The ⁵W terms of h¹⁶ with contact repulsion: a test of Hund's first rule by pair counting

16 spin-½ fermions occupy the 22 states of one l = 5 shell, without spin–orbit coupling. With n_λ the number of pairs of orbital angular momentum λ,
H = 100 n₀ + 26 n₂ + 15 n₄ + 12 n₆ + 12 n₈ + 18 n₁₀,
scaled and rounded from a contact repulsion. Bound E, the lowest of the three ⁵W terms, and compare it with the term that Hund's rules pick.

Bounds are rounded outwards (lower ones down, upper ones up), and the distance to Hund's term up. Gaps and percentages come from the printed numbers.

Hund's term ⁷U occurs once and contains the determinant with m = 5, …, −5 up and m = 5, 4, 3, 2, 1 down. That has n₀ = 5/11, n₁ = 48/11, n₂ = 25/11, n₃ = 413/39, n₄ = 45/11, n₅ = 52/3, n₆ = 65/11, n₇ = 420/17, n₈ = 85/11, n₉ ≈ 33.01 and n₁₀ = 105/11, so, from the unrounded numbers, E(⁷U) ≈ 501.36.

Minimizing ⟨H⟩ over mean n_λ ≥ 0, under conditions that every state obeys, bounds E from below. Of the 120 pairs, spin 2 makes Y = n₁ + n₃ + n₅ + n₇ + n₉ = S(S + 1)/2 + 3·16·14/8 = 87 triplets. L = 17 fixes X = 2 n₁ + 6 n₂ + 12 n₃ + 20 n₄ + 30 n₅ + 42 n₆ + 56 n₇ + 72 n₈ + 90 n₉ + 110 n₁₀ at 306 + 16·14·30 = 7026. So E ≥ 396.0, at n₆ = 37/5, n₇ = 87 and n₈ = 128/5. The squares of the charge and spin multipoles of rank k ≤ 10 can't be negative: G_k = 16 + 2 Σ R_k n_λ ≥ 0 and G′_k = 48 + 2 (Σ_(λ odd) − 3 Σ_(λ even)) R_k n_λ ≥ 0, with the 6j symbol R_k = 11(−1)^λ{5 5 λ; 5 5 k}. The six holes form pairs too. In a channel of w = 2λ + 1 (singlet) or 3(2λ + 1) (triplet) states, reordering the operators counts h_λ = n_λ + w(1 − 2·16/22) ≥ 0 of them, so n₀ ≥ 5/11, n₁ ≥ 45/11, n₂ ≥ 25/11, n₃ ≥ 105/11, n₄ ≥ 45/11, n₅ ≥ 15, n₆ ≥ 65/11, n₇ ≥ 225/11, n₈ ≥ 85/11, n₉ ≥ 285/11 and n₁₀ ≥ 105/11. With v particles unpaired (the seniority), the quasi-spin Casimir gives n₀ = (16 − v)(8 − v)/44. Only v = 6 occurs here, so n₀ = 5/11.

Each step imposes the violated condition that raises the bound most. Only the closest runners-up are named, and bounds come from the unrounded minima.
1. Imposing n₁₀ ≥ 105/11 gives E ≥ 453.2, at n₆ ≈ 19.49, n₇ = 87, n₈ = 218/55 and n₁₀ = 105/11. In its place, n₀ ≥ 5/11 would give 436.0, n₂ ≥ 25/11 would give 427.8 and n₄ ≥ 45/11 would give 408.2.
2. Imposing n₀ ≥ 5/11 gives E ≥ 493.2, at n₀ = 5/11, n₆ = 92/5, n₇ = 87, n₈ = 23/5 and n₁₀ = 105/11. In its place, n₂ ≥ 25/11 would give 485.0, n₄ ≥ 45/11 would give 465.5 and n₁ ≥ 45/11 would give no gain.
3. Imposing n₂ ≥ 25/11 gives E ≥ 525.0, at n₀ = 5/11, n₂ = 25/11, n₆ = 67/5, n₇ = 87, n₈ = 403/55 and n₁₀ = 105/11. In its place, n₄ ≥ 45/11 would give 505.5.
4. Imposing n₄ ≥ 45/11 gives E ≥ 537.3, at n₀ = 5/11, n₂ = 25/11, n₄ = 45/11, n₆ = 347/55, n₇ = 87, n₈ = 568/55 and n₁₀ = 105/11. In its place, n₁ ≥ 45/11 would give no gain.
5. Imposing n₁ ≥ 45/11 gains nothing, but moves the minimum to n₀ = 5/11, n₁ = 45/11, n₂ = 25/11, n₄ = 45/11, n₇ ≈ 81.98, n₈ = 183/11, n₉ ≈ 0.930 and n₁₀ = 105/11.
6. Imposing n₃ ≥ 105/11 gains nothing, but moves the minimum to n₀ = 5/11, n₁ = 45/11, n₂ = 25/11, n₃ = 105/11, n₄ = 45/11, n₆ = 183/11, n₇ ≈ 45.40, n₉ ≈ 27.96 and n₁₀ = 105/11.
7. Imposing n₅ ≥ 15 gains nothing, but moves the minimum to n₀ = 5/11, n₁ = 45/11, n₂ = 25/11, n₃ = 105/11, n₄ = 45/11, n₅ = 15, n₆ = 183/11, n₇ ≈ 18.93, n₉ ≈ 39.43 and n₁₀ = 105/11.
8. Imposing n₇ ≥ 225/11 gains nothing, but moves the minimum to n₀ = 5/11, n₁ = 45/11, n₂ = 25/11, n₃ = 105/11, n₄ = 45/11, n₅ = 15, n₆ = 164/11, n₇ = 225/11, n₈ = 19/11, n₉ = 417/11 and n₁₀ = 105/11.
9. Imposing n₈ ≥ 85/11 gains nothing, but moves the minimum to n₀ = 5/11, n₁ = 135/22, n₂ = 25/11, n₃ = 105/11, n₄ = 45/11, n₅ = 15, n₆ = 98/11, n₇ = 225/11, n₈ = 85/11, n₉ = 789/22 and n₁₀ = 105/11.
10. G₃ = 16 − (2730 n₀ + 2184 n₁ + 1232 n₂ + 129 n₃ − 805 n₄ − 1260 n₅ − 1036 n₆ − 168 n₇ + 924 n₈ + 1260 n₉ − 900 n₁₀)/1365 is −4.18 there. Imposing G₃ ≥ 0 gains nothing, but moves the minimum to n₀ = 5/11, n₁ = 45/11, n₂ = 25/11, n₃ ≈ 11.29, n₄ = 45/11, n₅ ≈ 15.73, n₆ = 98/11, n₇ = 225/11, n₈ = 85/11, n₉ ≈ 35.43 and n₁₀ = 105/11.
11. G₄ = 16 + (234 n₀ + 156 n₁ + 36 n₂ − 69 n₃ − 107 n₄ − 60 n₅ + 36 n₆ + 96 n₇ + 36 n₈ − 108 n₉ + 36 n₁₀)/117 is −3.27 there. Imposing G₄ ≥ 0 gains nothing, but moves the minimum to n₀ = 5/11, n₁ = 49/10, n₂ = 25/11, n₃ = 105/11, n₄ = 45/11, n₅ ≈ 16.22, n₆ = 98/11, n₇ ≈ 21.50, n₈ = 85/11, n₉ ≈ 34.83 and n₁₀ = 105/11.
12. G₅ = 16 − (156 n₀ + 78 n₁ − 22 n₂ − 72 n₃ − 40 n₄ + 33 n₅ + 59 n₆ − 6 n₇ − 66 n₈ + 45 n₉ − 9 n₁₀)/78 is −2.66 there. Imposing G₅ ≥ 0 gains nothing, but moves the minimum to n₀ = 5/11, n₁ ≈ 4.81, n₂ = 25/11, n₃ = 105/11, n₄ = 45/11, n₅ = 15, n₆ ≈ 8.33, n₇ ≈ 24.39, n₈ ≈ 8.30, n₉ ≈ 33.25 and n₁₀ = 105/11.
13. G₂ = 16 + (390 n₀ + 351 n₁ + 277 n₂ + 176 n₃ + 60 n₄ − 55 n₅ − 149 n₆ − 198 n₇ − 174 n₈ − 45 n₉ + 225 n₁₀)/195 is −0.76 there. Imposing G₂ ≥ 0 gains nothing, but moves the minimum to n₀ = 5/11, n₁ ≈ 4.34, n₂ = 25/11, n₃ = 105/11, n₄ = 45/11, n₅ ≈ 17.39, n₆ ≈ 7.69, n₇ ≈ 21.95, n₈ ≈ 8.95, n₉ ≈ 33.77 and n₁₀ = 105/11.
Now all 31 hold. The linear program's multipliers give a certificate, in which no term after the first is negative in this sector. Using Σ n_λ = 120,
H = 5911/11 + 6 h₁₀ + 88 h₀ + 14 h₂ + 3 h₄ − 12 (Y − 87) ≥ 5911/11.

The best ⁵W vector in 7 determinants, with n_λ ≈ 0.45, 4.24, 2.27, 10.23, 4.14, 16.89, 6.41, 23.75, 9.14, 31.89, 10.58, gives E ≤ 543.8. Its excess of 6.5 over 537.3 comes from the certificate's terms (multiplier times value in the unrounded state), led by 6·1.04 for h₁₀ (96%) and 3·0.0472 for h₄ (2%). The other 2% is rounding. The linear program (10 ms) leaves a gap of 15% of 42.5, that vector's distance to ⁷U. For O cubic in the fermion operators, O†O + OO† ≥ 0 has no three-body part. These T1 and T2 conditions (0.2 s) raise the bound to 540.3 (gap 8.2%).
So 38.9 ≤ E − E(⁷U) ≤ 42.5, with the lower bound from the run with T1 and T2, whose own certificate isn't printed. The ⁵W terms obey Hund's first rule, as is proved from step 3 on.

Lower and upper bounds on the lowest term of each of these types, measured from ⁷U:
term | how many | linear program | + T1, T2 | at most
⁵Q | 15 | 35.9 | 35.9 | 38.1
⁵R | 11 | 35.9 | 35.9 | 37.6
⁵T | 10 | 35.9 | 35.9 | 39.5
⁵U | 6 | 35.9 | 36.1 | 40.6
⁵V | 5 | 35.9 | 37.5 | 40.8
⁵W | 3 | 35.9 | 38.9 | 42.5
⁵X | 2 | 35.9 | 40.4 | 45.8
⁵Y | 1 | 37.2 | 42.1 | 46.8
⁵Z | 1 | 39.2 | 44.0 | 47.4